Sharing the field among bonds: the XYZ model in a field on a graph of six sites and six bonds

Each site has a spin ½ with Pauli matrices X, Y, Z, and a string is a product of these. Enclose the lowest eigenvalue E₀ of
  (a) H = −2X₁X₂ − Y₁Y₂ − 2X₂X₃ − Y₂Y₃ + 3X₂X₄ − Y₂Y₄ + 2Z₂Z₄ + 3X₂X₅ − Y₂Y₅ + 2Z₂Z₅ − 4X₄X₆ − 2Y₄Y₆ + 2Z₄Z₆ − 4X₅X₆ − 2Y₅Y₆ + 2Z₅Z₆ − 6Z₁ − 6Z₂ − 6Z₃ − 8Z₄ − 8Z₅ − 3Z₆
  (b) H = −4X₁X₂ − Y₁Y₂ + Z₁Z₂ − 4X₂X₃ − Y₂Y₃ + Z₂Z₃ + 2X₂X₄ − Y₂Y₄ + Z₂Z₄ + 2X₂X₅ − Y₂Y₅ + Z₂Z₅ − 3X₄X₆ − Y₄Y₆ + 2Z₄Z₆ − 3X₅X₆ − Y₅Y₆ + 2Z₅Z₆ − 8Z₁ − 3Z₂ − 8Z₃ − 3Z₄ − 3Z₅ − 6Z₆

Bounds are rounded outwards (lower ones down, upper ones up). Percentages come from the rounded numbers as printed.

(a) Giving each term its own lowest eigenvalue, E₀ ≥ −71. On one bond, ZZ = q = ±1 is conserved, so YY = −qXX and the second Z is q times the first. That leaves two anticommuting strings, so xXX + yYY + zZZ with fields −b and −b′ has the lowest level qz − √((x − qy)² + (b + qb′)²), listed below for q = 1 and then −1. Each site's field may be divided among its bonds so as to raise the total. Split H into the left sides of
  −2X₁X₂ − Y₁Y₂ − 6Z₁ − (1/2)Z₂ ≥ min(−√(1² + (13/2)²), −√(3² + (11/2)²)) = −√173/2
  −2X₂X₃ − Y₂Y₃ − (1/2)Z₂ − 6Z₃ ≥ −√173/2
  3X₂X₄ − Y₂Y₄ + 2Z₂Z₄ − (5/2)Z₂ − 2Z₄ ≥ min(2 − √(4² + (9/2)²), −2 − √(2² + (1/2)²)) = −2 − √17/2
  3X₂X₅ − Y₂Y₅ + 2Z₂Z₅ − (5/2)Z₂ − 2Z₅ ≥ −2 − √17/2
  −4X₄X₆ − 2Y₄Y₆ + 2Z₄Z₆ − 6Z₄ − (3/2)Z₆ ≥ min(2 − √(2² + (15/2)²), −2 − √(6² + (9/2)²)) = −19/2
  −4X₅X₆ − 2Y₅Y₆ + 2Z₅Z₆ − 6Z₅ − (3/2)Z₆ ≥ −19/2
So E₀ ≥ −23 − √17 − √173 ≥ −40.2761.

For an upper bound, start from the state with Z₁ = Z₂ = Z₃ = Z₄ = Z₅ = 1, Z₆ = −1. With c = cos θ and s = sin θ, U = exp(iθG/2) has U†PU = cP + i·sPG if P anticommutes with G. Apply U in turn for
  G = X₅Y₆, c₁ = 3/5, s₁ = 4/5
  G = Y₄X₆, c₂ = 4/5, s₂ = −3/5
  G = Y₂X₅, c₃ = 12/13, s₃ = 5/13
  G = Y₂X₄, c₄ = 24/25, s₄ = 7/25
Only products of the fixed strings have nonzero means in the starting state, so ⟨X₁X₂⟩ = ⟨Y₁Y₂⟩ = ⟨X₂X₃⟩ = ⟨Y₂Y₃⟩ = 0, ⟨X₂X₄⟩ = s₁s₂s₃c₄ − c₃s₄ = −708/1625, ⟨Y₂Y₄⟩ = c₂s₄ = 28/125, ⟨Z₂Z₄⟩ = c₂c₃ = 48/65, ⟨X₂X₅⟩ = −s₃c₄ + s₁s₂c₃s₄ = −4008/8125, ⟨Y₂Y₅⟩ = c₁s₃ = 3/13, ⟨Z₂Z₅⟩ = c₁c₄ = 72/125, ⟨X₄X₆⟩ = −s₂ = 3/5, ⟨Y₄Y₆⟩ = −c₁s₂c₄ = 216/625, ⟨Z₄Z₆⟩ = −c₁c₄ = −72/125, ⟨X₅X₆⟩ = s₁ = 4/5, ⟨Y₅Y₆⟩ = s₁c₂c₃ = 192/325, ⟨Z₅Z₆⟩ = −c₂c₃ = −48/65, ⟨Z₁⟩ = ⟨Z₃⟩ = 1, ⟨Z₂⟩ = c₃c₄ + s₁s₂s₃s₄ = 1356/1625, ⟨Z₄⟩ = c₂c₄ = 96/125, ⟨Z₅⟩ = c₁c₃ = 36/65, ⟨Z₆⟩ = −c₁c₂ = −12/25. This gives ⟨H⟩ = 3·(−708/1625) − 28/125 + 2·(48/65) + 3·(−4008/8125) − 3/13 + 2·(72/125) − 4·(3/5) − 2·(216/625) + 2·(−72/125) − 4·(4/5) − 2·(192/325) + 2·(−48/65) − 6 − 6·(1356/1625) − 6 − 8·(96/125) − 8·(36/65) − 3·(−12/25) = −36.856.

Hence −40.2761 ≤ E₀ ≤ −36.856, a gap of 9.3% of the trial energy's depth below the spectrum's mean (at 0). Numerically (uncertified) E₀ ≈ −37.5270, so the lower bound has 80% of the slack.

(b) Term by term, E₀ ≥ −63. Split H into the left sides of
  −4X₁X₂ − Y₁Y₂ + Z₁Z₂ − 8Z₁ − (3/2)Z₂ ≥ min(1 − √(3² + (19/2)²), −1 − √(5² + (13/2)²)) = −1 − √269/2
  −4X₂X₃ − Y₂Y₃ + Z₂Z₃ − (3/2)Z₂ − 8Z₃ ≥ −1 − √269/2
  2X₂X₄ − Y₂Y₄ + Z₂Z₄ − (1/2)Z₂ ≥ min(1 − √(3² + (1/2)²), −1 − √(1² + (1/2)²)) = −1 − √5/2
  2X₂X₅ − Y₂Y₅ + Z₂Z₅ + (1/2)Z₂ ≥ −1 − √5/2
  −3X₄X₆ − Y₄Y₆ + 2Z₄Z₆ − 3Z₄ − 3Z₆ ≥ min(2 − √(2² + 6²), −2 − √(4² + 0²)) = −6
  −3X₅X₆ − Y₅Y₆ + 2Z₅Z₆ − 3Z₅ − 3Z₆ ≥ −6
So E₀ ≥ −16 − √5 − √269 ≥ −34.6373.

For an upper bound, take these blocks side by side (unnormalized, with Z = 1 on ↑):
  6|↑↑↑⟩ − 2|↑↑↓⟩ − 7|↑↓↑⟩ + |↑↓↓⟩ − 2|↓↑↑⟩ + |↓↓↑⟩ on sites 1, 2 and 3, with ⟨Z₁⟩ = ⟨Z₃⟩ = 17/19, ⟨X₂⟩ = −92/95, ⟨Y₂⟩ = 0, ⟨Z₂⟩ = −7/95, ⟨X₁X₂⟩ = ⟨X₂X₃⟩ = 8/19, ⟨Y₁Y₂⟩ = ⟨Y₂Y₃⟩ = 16/95, ⟨Z₁Z₂⟩ = ⟨Z₂Z₃⟩ = −13/95
  6|↑↑↑⟩ + 6|↑↑↓⟩ + 6|↑↓↑⟩ + 2|↑↓↓⟩ + 6|↓↑↑⟩ + 2|↓↑↓⟩ + 4|↓↓↑⟩ + |↓↓↓⟩ on sites 4, 5 and 6, with ⟨X₄⟩ = ⟨X₅⟩ = 148/169, ⟨Y₄⟩ = ⟨Y₅⟩ = 0, ⟨Z₄⟩ = ⟨Z₅⟩ = 55/169, ⟨Z₆⟩ = 79/169, ⟨X₄X₆⟩ = ⟨X₅X₆⟩ = 124/169, ⟨Y₄Y₆⟩ = ⟨Y₅Y₆⟩ = 4/13, ⟨Z₄Z₆⟩ = ⟨Z₅Z₆⟩ = −15/169
A term's mean is the product of its parts' means in the blocks. This gives ⟨H⟩ = −4·(8/19) − 16/95 − 13/95 − 4·(8/19) − 16/95 − 13/95 + 2·(−92/95)·(148/169) + (−7/95)·(55/169) + 2·(−92/95)·(148/169) + (−7/95)·(55/169) − 3·(124/169) − 4/13 + 2·(−15/169) − 3·(124/169) − 4/13 + 2·(−15/169) − 8·(17/19) − 3·(−7/95) − 8·(17/19) − 3·(55/169) − 3·(55/169) − 6·(79/169) ≤ −31.6441.

Hence −34.6373 ≤ E₀ ≤ −31.6441, a gap of 9.5% of the trial energy's depth below the spectrum's mean (at 0). Numerically E₀ ≈ −31.9604, so the lower bound has 89% of the slack.